Choosing moments to bound the energy of an acyclic C₁₂H₁₄ non-Kekulé diradical in the Pariser–Parr–Pople model

The molecule is C₁₂H₁₄, with the SMILES [CH2]C(=C)C=C([CH2])C(=C)C=CC=C. Its 12 carbons, numbered in that order, have one π orbital each, and the 11 bonds are 1–2–3, 4–5–6, 7–8, 9–10–11–12, 2–4, 5–7 and 7–9. The Hamiltonian is H = −t Σ hᵢⱼ + U Σ nᵢ↑nᵢ↓ + Σ Vᵢⱼ(nᵢ − 1)(nⱼ − 1), where hᵢⱼ = Σσ (c†ᵢσ cⱼσ + h.c.) hops along a bond. Here t = 2.4 eV and U = 11.26 eV. The geometry is idealized as flat, with bonds of 1.4 Å and 120° angles; 1–2–4–5, 2–4–5–7, 4–5–7–9, 5–7–9–10, 7–9–10–11 and 9–10–11–12 are trans. The last sum has each pair of atoms once. At r Å apart, Vᵢⱼ is Ohno's form U/√(1 + (Ur/14.4)²) rounded to 0.01 eV, which at the shortest distances gives 7.59 eV at 1.40 Å, 5.25 eV at 2.425 Å and 4.68 eV at 2.80 Å.

E₀ is the lowest energy of this finite lattice model with 12 π electrons. Which of 11 families of constraints raise a lower bound on it most cheaply?

Bounds are rounded outwards (lower ones down, upper ones up), and in the table of candidates, shares between 1.5% and 2% are rounded down. Unless stated otherwise, gaps and percentages come from the printed numbers.

The Hückel levels are ±5.187, ±4.238, ±3.529, ±2.231, ±1.028 and 0 (twice) eV, so 12 free electrons leave an open shell, with two in the two orbitals at 0 eV, at a total of −32.43 eV. With the interaction, the best determinant found, with Sᶻ = 1, gives E₀ ≤ −21.540 eV, and a Lanczos vector of spin 1 over 853,776 determinants gives E₀ ≤ −22.986 eV. Their difference, 1.446 eV, serves as the correlation energy.

A ground state makes the matrix ⟨A†B⟩ positive semidefinite for A, B in any list of operators, and has ⟨A†(Σnᵢ − 12)⟩ = 0, so the least ⟨H⟩ under these conditions is a lower bound. The first list has 1, cᵢσ, nᵢ, nᵢ↑nᵢ↓, cᵢ↑cᵢ↓, the spins Sᵢ and their adjoints. Averaging over spin rotations and particle–hole conjugation leaves 311 unknown moments, and the bound is −32.429 eV, which up to rounding is no better than dropping the interaction. No state has the optimal moments found. They make atom 11 empty, single and double with probabilities p₀ = 0.000, p₁ = 1.000 and p₂ = 0.000, for which Cauchy–Schwarz limits √(⟨h₁₀,₁₁⟩² + ⟨h₁₁,₁₂⟩²) to √(8p₁)(√p₀ + √p₂) = 0.00, yet they have √(0.960² + 1.746²) = 1.99.

At atom 2 the equations of motion are
  [c₂↑, H] = −2.4c₁↑ − 2.4c₃↑ − 2.4c₄↑ + 11.26n₂↓c₂↑ + φc₂↑,
  [n₂↓c₂↑, H] = 11.26n₂↓c₂↑ + φn₂↓c₂↑ − 2.4(n₂↓c₁↑ − S⁻₂c₁↓ + c†₁↓c₂↑c₂↓) − 2.4(n₂↓c₃↑ − S⁻₂c₃↓ + c†₃↓c₂↑c₂↓) − 2.4(n₂↓c₄↑ − S⁻₂c₄↓ + c†₄↓c₂↑c₂↓),
where φ = 7.59(n₁ − 1) + 7.59(n₃ − 1) + 7.59(n₄ − 1) + 5.25(n₅ − 1) + … is the potential of the other atoms.
They suggest some of these 11 candidates, each taken together with adjoints, spin-rotated images and i ↔ j:
- Hubbard operators: nᵢ↓cᵢ↑ on the 12 atoms
- bond hops: c†ᵢσ cⱼσ′ on the 11 bonds
- bond pairs: cᵢσ cⱼσ′ on the 11 bonds
- spin-dressed electrons: Sᶻᵢcⱼ↑ + S⁻ᵢcⱼ↓ on the 11 bonds
- charge-dressed electrons: nᵢcⱼ↑ on the 11 bonds
- pair-dressed holes: c†ⱼ↓cᵢ↑cᵢ↓ on the 11 bonds
- spin twists: Sᵢ×Sⱼ on the 11 bonds
- assisted hops: Σσ (nᵢ,−σ − ½)c†ᵢσ cⱼσ on the 11 bonds
- distant spin dressings: Sᶻᵢcₖ↑ + S⁻ᵢcₖ↓ on the 13 pairs i, k two bonds apart
- distant hops: c†ᵢσ cₖσ′ on the 13 pairs i, k two bonds apart
- two-site density matrices: ρ ⪰ 0 on the 11 bonds

Each round tries every candidate left. The table gives the share of the remaining gap that it closes, and in brackets the moments that it adds. Of those that close at least 2% and a third of the round's largest share, the best per added moment is kept. A row ends when its family is kept. We stop after six rounds. Figures for sets whose bounds aren't printed use unrounded values.

candidate | round 1 | round 2 | round 3 | round 4 | round 5 | round 6
Hubbard operators | 55% (97)
bond hops | 84% (317) | 66% (317)
bond pairs | 32% (110) | 0% (110) | 17% (84)
spin-dressed electrons | 0% (218) | 18% (317) | 29% (304) | 41% (304)
charge-dressed electrons | 44% (218) | 43% (317) | 17% (304) | 10% (304) | 27% (472) | 20% (448)
pair-dressed holes | 33% (194) | 3% (304) | 9% (278) | 7% (278) | 21% (472) | 15% (472)
spin twists | 0% (55) | 0% (55) | 0.3% (165) | 1.5% (165) | 9% (139) | 6% (139)
assisted hops | 31% (645) | 1% (634) | 9% (608) | 10% (608) | 11% (608) | 8% (1078)
distant spin dressings | 0% (276) | 17% (400) | 20% (400) | 15% (400) | 16% (608) | 14% (566)
distant hops | 0% (560) | <0.1% (534) | 45% (484) | 38% (460) | 38% (436)
two-site density matrices | 27% (11) | 9% (0) | 5% (0) | 0.2% (0) | 4% (0) | 2% (0)

round | added | moments | largest block | seconds for the kept set | E₀ ≥ | gap/correlation energy
1 | Hubbard operators | 408 | 24 | 0.1 | −27.264 | 296%
2 | bond hops | 725 | 24 | 0.4 | −24.421 | 99%
3 | bond pairs | 809 | 24 | 0.5 | −24.180 | 83%
4 | spin-dressed electrons | 1113 | 46 | 0.9 | −23.686 | 48%
5 | distant hops | 1549 | 46 | 2.0 | −23.420 | 30%
6 | charge-dressed electrons | 1997 | 68 | 4.1 | −23.335 | 24%

The spin-dressed electrons work together with the Hubbard operators: they raise the bound by under 0.001 eV in round 1, but by 0.753 eV in round 2. Once the bond hops are in, the gain from charge-dressed electrons falls from 1.842 eV to 0.241 eV. Leaving one family out of the final set multiplies its gap by 1.23 (Hubbard operators), 4.3 (bond hops), 1.36 (bond pairs), 2.0 (spin-dressed electrons), 1.47 (distant hops) and 1.24 (charge-dressed electrons).

Here are some uncertified moments of the optima found, beside the trial state's. Some spin correlations are left out.

moment | round 1 | round 2 | round 6 | trial state
⟨n₁↑n₁↓⟩ | 0.064 | 0.091 | 0.095 | 0.097
⟨n₂↑n₂↓⟩ | 0.212 | 0.206 | 0.200 | 0.204
⟨n₃↑n₃↓⟩ | 0.078 | 0.092 | 0.099 | 0.102
⟨n₄↑n₄↓⟩ | 0.149 | 0.138 | 0.149 | 0.147
⟨n₅↑n₅↓⟩ | 0.218 | 0.203 | 0.198 | 0.200
⟨h₁₂⟩ | 1.148 | 1.192 | 1.133 | 1.143
⟨h₂₃⟩ | 1.199 | 1.189 | 1.147 | 1.167
⟨h₂₄⟩ | 1.017 | 0.983 | 0.953 | 0.910
⟨h₄₅⟩ | 1.119 | 1.130 | 1.094 | 1.058
⟨h₅₆⟩ | 1.372 | 1.343 | 1.324 | 1.382
⟨S₁·S₂⟩ | – | – | −0.227 | −0.229
⟨S₂·S₃⟩ | – | – | −0.228 | −0.233
⟨S₂·S₄⟩ | – | – | −0.162 | −0.144
⟨S₄·S₅⟩ | – | – | −0.200 | −0.187

The mean occupations per one-electron orbital, each rounded on its own, are:

level | round 1 | round 2 | round 6 | trial state
−5.187 | 1.996 | 1.991 | 1.971 | 1.967
−4.238 | 1.991 | 1.985 | 1.958 | 1.957
−3.529 | 1.988 | 1.975 | 1.945 | 1.939
−2.231 | 1.955 | 1.954 | 1.901 | 1.899
−1.028 | 1.769 | 1.759 | 1.814 | 1.830
0.000 | 1.000 | 1.000 | 1.000 | 1.000
1.028 | 0.231 | 0.241 | 0.186 | 0.170
2.231 | 0.045 | 0.046 | 0.100 | 0.101
3.529 | 0.012 | 0.025 | 0.055 | 0.061
4.238 | 0.009 | 0.015 | 0.042 | 0.043
5.187 | 0.003 | 0.009 | 0.029 | 0.033

With the multipliers checked in interval arithmetic, the families kept give −23.335 ≤ E₀ ≤ −22.986 eV. For the plain Hubbard model on the same graph, in units of t, here is the bracket with the first list and Hubbard operators, and the share of it that one more family closes.

model | Hubbard, U = 1t | Hubbard, U = 2t | Hubbard, U = 4t
E₀ ≤ | −11.012 | −8.988 | −6.190
E₀ ≥ | −11.320 | −9.643 | −7.286
bond hops | 2% | 8% | 14%
bond pairs | 0% | 0% | 0%
spin-dressed electrons | 68% | 63% | 59%
charge-dressed electrons | 15% | 17% | 19%
pair-dressed holes | 11% | 10% | 8%
spin twists | 0% | 0% | 0%
assisted hops | 0% | 0% | 0%
distant spin dressings | 57% | 47% | 36%
distant hops | 0% | 0% | 0%
two-site density matrices | 0% | 0% | 0%